Electrons at fillings 1/5, 2/5 and 2/3 of graphene's N = 2 Landau level, above a metal gate

Spin-polarized electrons on the infinite plane are confined to graphene's N = 2 Landau level, with ν particles per flux quantum. Lengths are in magnetic lengths ℓ, and energies in e²/ℓ. A metal plane at distance 4 gives each charge an opposite image. The pair potential is v(r) = 1/r − 1/√(r² + 64), with transform v̂(k) = 2π(1 − exp(−8k))/k. The level's form factor is F = 1 − (3/4)x + (1/16)x², with x = k². We bound ε, the least interaction energy per particle less the uniform mean field, in this projected model.

Bounds are rounded outwards: lower ones and their terms down, and upper ones (the trial states' energies) up. Gaps and percentages come from the printed numbers.

The guiding centres Rⱼ have a structure factor s = ⟨|Σⱼ exp(ik·Rⱼ)|²⟩/N ≥ 0, averaged over angles and without the mean density's peak. Write x = k² and [f] = ∫s f exp(−x/2) dx. A particle has on average aₘ = 2ν − 2(−1)ᵐ + [Lₘ] ≥ 0 partners of relative angular momentum m, with Laguerre's Lₘ(x). The statistics make aₘ = 0 for even m. Pairs of holes can't be negative in number either, so aₘ ≥ 8 − 4/ν for odd m. With U = (1 − (3/4)x + (1/16)x²)² v̂/(4π), ε = ε₀ + [U]/2, where ε₀ = −½∫U exp(−x/2) dx = −0.29587, rounded down. Since s ≥ 0, any W ≤ U has [W] ≤ [U]. A certificate is a W whose moment the constraints bound from below. Interval arithmetic proves each inequality for all x > 0.

Those are the pair constraints. For three-fermion operators O, ⟨O†O + OO†⟩ ≥ 0 gives matrix conditions on the same unknowns. T2 is for a pair with odd m and a hole with angular momentum j about it, up to some m + j. Its diagonal is aₘ/4 + [ψ] ≥ 1, where ψ = 2(i!/(i + l)!) xˡ Lᵢ⁽ˡ⁾(x)² exp(−x/2), i = min(m, j) and l = |m − j|. T1 is for three particles, up to some total angular momentum, and starts with 3a₁ + a₃ ≥ 16 − 16/(3ν).

ν = 1/5.
W = 0.1129L₀ + 0.0279L₁ + 0.0639L₂ + 0.0524L₃ + 0.0269L₄ + 0.0056L₅ = 0.2896 − 0.4485x + 0.4385x²/2 − 0.216x³/6 + 0.0549x⁴/24 − 0.0056x⁵/120 ≤ U

x | 0.5 | 1 | 1.5 | 2 | 4 | 5.7 | 10 | 13.8
U | 0.2892 | 0.0488 | 0.0001 | 0.0221 | 0.2500 | 0.3243 | 0.0099 | 0.8769
W | 0.1158 | 0.0266 | −0.0001 | 0.0167 | 0.2374 | 0.3235 | −0.0621 | 0.8491

So [W] = 0.2356 − 0.5792ν + 0.0279a₁ + 0.0524a₃ + 0.0056a₅, and ε ≥ −0.29587 + 0.05988 = −0.23599.

ν = 2/5.
W = 0.0667L₀ + 0.0432L₂ + 0.0375L₃ + 0.0188L₄ + 0.0022L₅ = 0.1684 − 0.2851x + 0.2905x²/2 − 0.1347x³/6 + 0.0298x⁴/24 − 0.0022x⁵/120 ≤ U

x | 0.5 | 1 | 1.7 | 4 | 7.7 | 10 | 18.1
U | 0.2892 | 0.0488 | 0.0034 | 0.2500 | 0.2061 | 0.0099 | 7.336
W | 0.0594 | 0.0073 | 0.0033 | 0.2143 | 0.2044 | −0.0243 | 7.122

So [W] = 0.178 − 0.3368ν + 0.0375a₃ + 0.0022a₅, and ε ≥ −0.29587 + 0.02164 = −0.27423.

ν = 2/3.
W = 0.0699L₀ + 0.0452L₂ + 0.04L₃ + 0.0205L₄ + 0.0028L₅ = 0.1784 − 0.3064x + 0.3162x²/2 − 0.15x³/6 + 0.0345x⁴/24 − 0.0028x⁵/120 ≤ U

x | 0.5 | 1 | 1.7 | 4 | 7 | 10 | 16.3
U | 0.2892 | 0.0488 | 0.0034 | 0.2500 | 0.2665 | 0.0099 | 3.585
W | 0.0617 | 0.0065 | 0.0033 | 0.2265 | 0.2648 | −0.0339 | 3.548

So [W] ≥ 0.03333 + 0.04(a₃ − 2) + 0.0028(a₅ − 2), and ε ≥ −0.29587 + 0.01666 = −0.27921.

Upper bounds come from Hartree–Fock states. Uniform occupation gives νε₀, and each density wave adds its direct energy less its exchange. One crystal that converged poorly is left out.

State | ν = 1/5 | ν = 2/5 | ν = 2/3
uniform occupation | −0.0591 | −0.1183 | −0.1972
stripes | −0.1793 (period 5.6) | −0.2256 (period 5.6) | −0.2543 (period 5.5)
triangular Wigner crystal | −0.2091 | −0.2062 | −0.2513 (of holes)
triangular crystal of 2-particle bubbles | −0.1749 | −0.2335 | −0.2618 (of holes)
triangular crystal of 3-particle bubbles | −0.1051 | −0.2234 | −0.2488 (of holes)
triangular crystal of 4-particle bubbles | – | −0.2005 | –

Optimized lower bounds follow, first from the pair constraints up to a given m, and last with one group of them left out.

Constraints | ν = 1/5 | ν = 2/5 | ν = 2/3 | Time
s ≥ 0 alone | −0.2959 | −0.2959 | −0.2959 | –
m ≤ 1 | −0.2959 | −0.2959 | −0.2959 | 0.03 s
m ≤ 3 | −0.2727 | −0.2897 | −0.2904 | 0.04 s
m ≤ 5 | −0.2357 | −0.2739 | −0.2791 | 0.05 s
m ≤ 7 | −0.2330 | −0.2725 | −0.2790 | 0.06 s
m ≤ 11 | −0.2329 | −0.2723 | −0.2788 | 0.08 s
m ≤ 15 | −0.2326 | −0.2719 | −0.2786 | 0.1 s
m ≤ 19 | −0.2323 | −0.2717 | −0.2785 | 0.1 s
pairs and T1 to 15 | −0.2323 | −0.2698 | −0.2785 | 0.3 s
pairs and T2 to 4 | −0.2323 | −0.2716 | −0.2785 | 0.2 s
pairs and T2 to 10 | −0.2316 | −0.2643 | −0.2763 | 0.6 s
pairs and T1 to 15 and T2 to 16 | −0.2293 | −0.2609 | −0.2743 | 1.3 s
m ≤ 19 without the statistics' zeros | −0.2326 | −0.2738 | −0.2790 | –
m ≤ 19 without aₘ ≥ 0 | −0.2936 | −0.2942 | −0.2785 | –
m ≤ 19 without hole pairs | – | – | −0.2949 | –

With gaps relative to the best trial state's gain over uniform occupation:
At ν = 1/5, −0.2293 ≤ ε ≤ −0.2091 (13%); T1 and T2 close 13% of the gap that pairs leave.
At ν = 2/5, −0.2609 ≤ ε ≤ −0.2335 (24%); T1 and T2 close 28% of the gap that pairs leave.
At ν = 2/3, −0.2743 ≤ ε ≤ −0.2618 (19%); T1 and T2 close 25% of the gap that pairs leave.

The first amplitudes at the relaxations' optima are uncertified, and 0 means under 0.0005.

m | 1 | 3 | 5 | 7
pseudopotential Vₘ | 0.286 | 0.237 | 0.139 | 0.0980
ν = 1/5: aₘ with pair constraints | 0 | 0 | 0 | 0.83
with T1 and T2 | 0 | 0 | 0.28 | 1.32
in the best trial state | 0.01 | 0.17 | 0.71 | 1.39
ν = 2/5: aₘ with pair constraints | 1.22 | 0 | 1.19 | 5.09
with T1 and T2 | 1.24 | 0.10 | 2.54 | 1.43
in the best trial state | 1.14 | 0.86 | 1.68 | 2.07
ν = 2/3: aₘ with pair constraints | 2.41 | 2.00 | 2.05 | 4.80
with T1 and T2 | 2.42 | 2.00 | 2.84 | 2.78
in the best trial state | 2.52 | 2.19 | 2.54 | 2.81